The cost of spin 21/2 in Rg⁸⁸⁺

In atomic units and in the continuum, 23 electrons around a fixed charge 111 have H = Σ (pᵢ²/2 − 111/rᵢ) + Σ 1/rᵢⱼ, with 253 pairs. E is the lowest energy, and E′ the lowest with 22 spins up and 1 down (total spin at least 21/2). Bound Δ = E′ − E.

Final and intermediate bounds are rounded outwards (lower ones down, upper ones up), with their coefficients rounded in the safe direction. Percentages come from the printed numbers.

1. Bare shells. Each spin has n² places at −12321/(2n²). Freely filled, the shells hold 2, 8, 13. At spin 21/2 they hold 1, 4, 9, 8 up and 1 down. Without repulsion,
E ≥ −(12321/2)·(2 + 8/4 + 13/9) = −67081/2 ≥ −33541,
E′ ≥ −(12321/2)·(2 + 4/4 + 9/9 + 8/16) = −110889/4 ≥ −27723.

2. Screened shells. Let v = δ/(e^(δr) − 1). Lowering the centrifugal 1/r² to v² + δv makes −111v solvable (Eckart), with levels −(111/n − nδ/2)²/2 for all ℓ < n. Once n²δ ≥ 222 a level counts as 0, which is higher. The two fillings give at least
S = −(111 − δ/2)² − 4(111/2 − δ)² − (13/2)(37 − 3δ/2)² = −67081/2 + 2553δ/2 − 151δ²/8;
S′ = −(111 − δ/2)² − 2(111/2 − δ)² − (9/2)(37 − 3δ/2)² − 4(111/4 − 2δ)² = −110889/4 + 2553δ/2 − 227δ²/8.
A cloud with potential Q(1/r − v) turns p²/2 − 111/r into Q/111 of the screened operator plus 1 − Q/111 of the bare one, and each is filled separately.

3. Onsager's inequality. The kernel (1 − e^(−μr))/r < 1/r is positive definite, and completing its square about a potential u(r)/r with u(0) = 0 gives Σ 1/rᵢⱼ ≥ Σ u(rᵢ)/rᵢ − ½∫(u′² + u″²/μ²)dr − 23μ/2. For u = Q(1 − rv) the integral term is Q²(δ + δ³/(5μ²))(15 − π²)/36, and (15 − π²)/36 < 1/7. Here and below, the rows show each energy's best Q from a scan of integers, and one other.
Q = 23, μ = 1.4δ: E ≥ (23/111)S − (88/111)·33541 − (529/7 + 529/(35·1.4²) + 23·1.4/2)δ ≥ −33541 + 165.1δ − 3.912δ², at least −31800 for δ = 21.
Q = 26, μ = 1.5δ: E ≥ (26/111)S − (85/111)·33541 − (676/7 + 676/(35·1.5²) + 23·1.5/2)δ ≥ −33541 + 176.5δ − 4.422δ², at least −31780 for δ = 20.
Q = 23, μ = 1.4δ: E′ ≥ (23/111)S′ − (88/111)·27723 − (529/7 + 529/(35·1.4²) + 23·1.4/2)δ ≥ −27723 + 165.1δ − 5.880δ², at least −26565 for δ = 14.
Q = 26, μ = 1.5δ: E′ ≥ (26/111)S′ − (85/111)·27723 − (676/7 + 676/(35·1.5²) + 23·1.5/2)δ ≥ −27723 + 176.5δ − 6.647δ², at least −26552 for δ = 13.

4. Trial states. For this bound, take the fillings 1s² 2p⁶ 2s² 3d¹⁰ 3s² 3p¹ and 1s² 2p³ 2s¹ 3d⁵ 3s¹ 3p³ 4f⁷ 4s¹, which needn't be the atom's own. Average over determinants and drop exchange. By Newton's theorem each pair repels by at most ⟨1/r⟩ of its later member, so each subshell sees a point charge Z* and can be hydrogenic. Within a nodeless one there is a further factor 1 − C(4n, 2n)/16ⁿ, at most 5/8 for 1s, 0.73 for 2p, 0.78 for 3d and 0.81 for 4f. Some combination of hydrogenic 1s, 2s, 3s and 4s is orthogonal to the 1s, 2s and 3s already chosen, and serves as 4s with energy at most −Z*²/32; likewise for 2s, 3s and 3p.
1s²: Z* = 111 − 5/16 = 110.6875, energy −2·110.6875²/2 ≤ −12251
2p⁶: Z* = 111 − 2 − 2.5·0.73 = 107.175, energy −6·107.175²/8 ≤ −8614
2s²: Z* = 111 − 8 − 0.5 = 102.5, energy −2·102.5²/8 ≤ −2626
3d¹⁰: Z* = 111 − 10 − 4.5·0.78 = 97.49, energy −10·97.49²/18 ≤ −5280
3s²: Z* = 111 − 20 − 0.5 = 90.5, energy −2·90.5²/18 ≤ −910
3p¹: Z* = 111 − 22 = 89, energy −89²/18 ≤ −440
The sum gives E ≤ −30121.
1s²: Z* = 111 − 5/16 = 110.6875, energy −2·110.6875²/2 ≤ −12251
2p³ (3↑, 0↓): Z* = 111 − 2 − 0.73 = 108.27, energy −3·108.27²/8 ≤ −4395
2s¹ (1↑, 0↓): Z* = 111 − 5 = 106, energy −106²/8 ≤ −1404
3d⁵ (5↑, 0↓): Z* = 111 − 6 − 2·0.78 = 103.44, energy −5·103.44²/18 ≤ −2972
3s¹ (1↑, 0↓): Z* = 111 − 11 = 100, energy −100²/18 ≤ −555
3p³ (3↑, 0↓): Z* = 111 − 12 − 1 = 98, energy −3·98²/18 ≤ −1600
4f⁷ (7↑, 0↓): Z* = 111 − 15 − 3·0.81 = 93.57, energy −7·93.57²/32 ≤ −1915
4s¹ (1↑, 0↓): Z* = 111 − 22 = 89, energy −89²/32 ≤ −247
The sum gives E′ ≤ −25339.

Result: Δ ≥ 30121 − 26552 = 3569 and Δ ≤ 31780 − 25339 = 6441. So the ground state of Rg⁸⁸⁺ has spin at most 19/2. The bare shells already prove this, with Δ ≥ 2398. The interval from 3569 to 6441 is 49.4% as wide as the bare value of Δ, which step 1 puts at 33541 − 27723 = 5818. A numerical mean field gives −30667 and −25752, so Δ ≈ 4915 (uncertified).

Second case. The cost of spin 19/2 in Cs³²⁺. 23 electrons around a fixed charge 55 have H = Σ (pᵢ²/2 − 55/rᵢ) + Σ 1/rᵢⱼ, with 253 pairs. E is the lowest energy, and E′ the lowest with 21 spins up and 2 down (total spin at least 19/2).

1. Bare shells. Each spin has n² places at −3025/(2n²). Freely filled, the shells hold 2, 8, 13. At spin 19/2 they hold 1, 4, 9, 7 up and 1, 1 down. Without repulsion,
E ≥ −(3025/2)·(2 + 8/4 + 13/9) = −148225/18 ≥ −8235,
E′ ≥ −(3025/2)·(2 + 5/4 + 9/9 + 7/16) = −226875/32 ≥ −7090.

2. Screened shells. The two fillings give at least
S = −(55 − δ/2)² − 4(55/2 − δ)² − (13/2)(55/3 − 3δ/2)² = −148225/18 + 1265δ/2 − 151δ²/8;
S′ = −(55 − δ/2)² − (5/2)(55/2 − δ)² − (9/2)(55/3 − 3δ/2)² = −51425/8 + 440δ − 103δ²/8, if δ ≥ 55/8, which unbinds n = 4 and leaves 7 of the 23 at zero energy.

3. Onsager's inequality. The kernel (1 − e^(−μr))/r < 1/r is positive definite, and completing its square about a potential u(r)/r with u(0) = 0 gives Σ 1/rᵢⱼ ≥ Σ u(rᵢ)/rᵢ − ½∫(u′² + u″²/μ²)dr − 23μ/2.
Q = 23, μ = 1.4δ: E ≥ (23/55)S − (32/55)·8235 − (529/7 + 529/(35·1.4²) + 23·1.4/2)δ ≥ −8235 + 165.1δ − 7.894δ², at least −7374 for δ = 10.
Q = 26, μ = 1.5δ: E ≥ (26/55)S − (29/55)·8235 − (676/7 + 676/(35·1.5²) + 23·1.5/2)δ ≥ −8235 + 176.5δ − 8.923δ², at least −7363 for δ = 9.9.
Q = 23, μ = 1.4δ: E′ ≥ (23/55)S′ − (32/55)·7090 − (529/7 + 529/(35·1.4²) + 23·1.4/2)δ ≥ −6814 + 84.61δ − 5.385δ², at least −6482 for δ = 7.9.
Q = 26, μ = 1.5δ: E′ ≥ (26/55)S′ − (29/55)·7090 − (676/7 + 676/(35·1.5²) + 23·1.5/2)δ ≥ −6778 + 85.59δ − 6.087δ², at least −6478 for δ = 7.

4. Trial states.
1s²: Z* = 55 − 5/16 = 54.6875, energy −2·54.6875²/2 ≤ −2990
2p⁶: Z* = 55 − 2 − 2.5·0.73 = 51.175, energy −6·51.175²/8 ≤ −1964
2s²: Z* = 55 − 8 − 0.5 = 46.5, energy −2·46.5²/8 ≤ −540
3d¹⁰: Z* = 55 − 10 − 4.5·0.78 = 41.49, energy −10·41.49²/18 ≤ −956
3s²: Z* = 55 − 20 − 0.5 = 34.5, energy −2·34.5²/18 ≤ −132
3p¹: Z* = 55 − 22 = 33, energy −33²/18 ≤ −60
The sum gives E ≤ −6642.
1s²: Z* = 55 − 5/16 = 54.6875, energy −2·54.6875²/2 ≤ −2990
2p⁴ (3↑, 1↓): Z* = 55 − 2 − 1.5·0.73 = 51.905, energy −4·51.905²/8 ≤ −1347
2s¹ (1↑, 0↓): Z* = 55 − 6 = 49, energy −49²/8 ≤ −300
3d⁵ (5↑, 0↓): Z* = 55 − 7 − 2·0.78 = 46.44, energy −5·46.44²/18 ≤ −599
3s¹ (1↑, 0↓): Z* = 55 − 12 = 43, energy −43²/18 ≤ −102
3p³ (3↑, 0↓): Z* = 55 − 13 − 1 = 41, energy −3·41²/18 ≤ −280
4f⁷ (7↑, 0↓): Z* = 55 − 16 − 3·0.81 = 36.57, energy −7·36.57²/32 ≤ −292
The sum gives E′ ≤ −5910.

Result: Δ ≥ 6642 − 6478 = 164 and Δ ≤ 7363 − 5910 = 1453. So the ground state of Cs³²⁺ has spin at most 17/2. The bare shells alone give Δ ≥ −448, so the proof needs the screening. The interval from 164 to 1453 is 113% as wide as the bare value of Δ, which step 1 puts at 8235 − 7090 = 1145. A numerical mean field gives −6870 and −6090, so Δ ≈ 780 (uncertified).